The best order of 4 unequal line charges in a linear harmonic trap

4 classical particles move on the x axis: 1 of kind A (charge q = 1, trap energy 0.5x² − 0.2x), 1 of kind B (charge q = 3, trap energy 1.5x² + 0.3x) and 2 of kind C (charge q = 4, trap energy 2x² − 2x). A pair at distance r adds −qq′ ln r. Find the order in the ground state, and enclose its energy E₀.

Bounds, including the cost of other orders, are rounded outwards (lower ones down, upper ones up), and the closest rival's energy down and its slack up. Percentages come from the printed bounds.

In a fixed order each pair energy is convex in x′ − x, so it lies above its tangent at trial positions, a constant force qq′/r. The particles then decouple. With G the net force on one from the others and the linear term, minimizing kx²/2 − Gx, where k = q, gives E ≥ E_trial − Σ (kx − G)²/(2k) for that whole order. Take BACC at −2.7, −1.2, 0.4, 2.9. For each later particle, a row gives the distance, the pair energy and the force on that particle.
B₁ | 1.5, −1.216, 2 | 3.1, −13.577, 3.871 | 5.6, −20.673, 2.143
A₂ | 1.6, −1.88, 2.5 | 4.1, −5.644, 0.976
C₃ | 2.5, −14.661, 6.4
particle | G | kx | slack
B₁ | −8.314 | −8.1 | 0.0076
A₂ | −1.276 | −1.2 | 0.0029
C₃ | 1.971 | 1.6 | 0.017
C₄ | 11.519 | 11.6 | 0.00082
The rows' pair energies sum to −35.466 − 7.524 − 14.661, and the trap adds 21.625. The minimum for BACC is therefore in [−36.055, −36.026].

trial for BACC | lower | upper | gap/(Σ_pairs qq′)
equal spacing 1.9 from −3.05, matched to the equilibrium | −38.7 | −34.7 | 7.8%
equilibrium rounded to 0.1 | −36.055 | −36.026 | 0.057%
equilibrium rounded to 0.01 | −36.03646 | −36.03616 | 0.00059%
equilibrium rounded to 0.001 | −36.0362655 | −36.0362637 | 3.5×10⁻⁶%
Here Σ_pairs qq′ = 51.

The closest rival, ABCC, taken at −3.5, −2, 0.4, 2.9, has the unbalanced forces 0.049, 0.251, 0.026, −0.126, so it can't go below its energy less its slack, −35.558 − 0.014 = −35.572. Certifying all 12 orders at their equilibria, in interval arithmetic, took 0.01 s.
rank | order | spacings | E, at least
1 | BACC | 1.52, 1.65, 2.47 | −36.0362646
2 | ABCC | 1.50, 2.37, 2.48 | −35.566
3 | BCAC | 2.46, 1.48, 1.66 | −35.232
4 | BCCA | 2.48, 2.40, 1.73 | −34.80
5 | ACBC | 1.90, 1.95, 2.35 | −31.06
6 | CBAC | 1.98, 1.36, 1.67 | −30.45
7 | CBCA | 2.00, 2.28, 1.74 | −30.00
8 | CABC | 1.45, 1.20, 2.34 | −29.81
9 | ACCB | 1.92, 2.34, 2.01 | −26.82
10 | CCBA | 2.38, 1.93, 1.60 | −25.78
11 | CACB | 1.50, 1.54, 2.00 | −25.61
12 | CCAB | 2.38, 1.40, 1.26 | −24.87
The first equilibrium's energy is at most −36.0362645. So −36.0362646 ≤ E₀ ≤ −36.0362645, and the ground state is BACC. Any other order costs at least 0.47 more, about 0.92% of Σ_pairs qq′.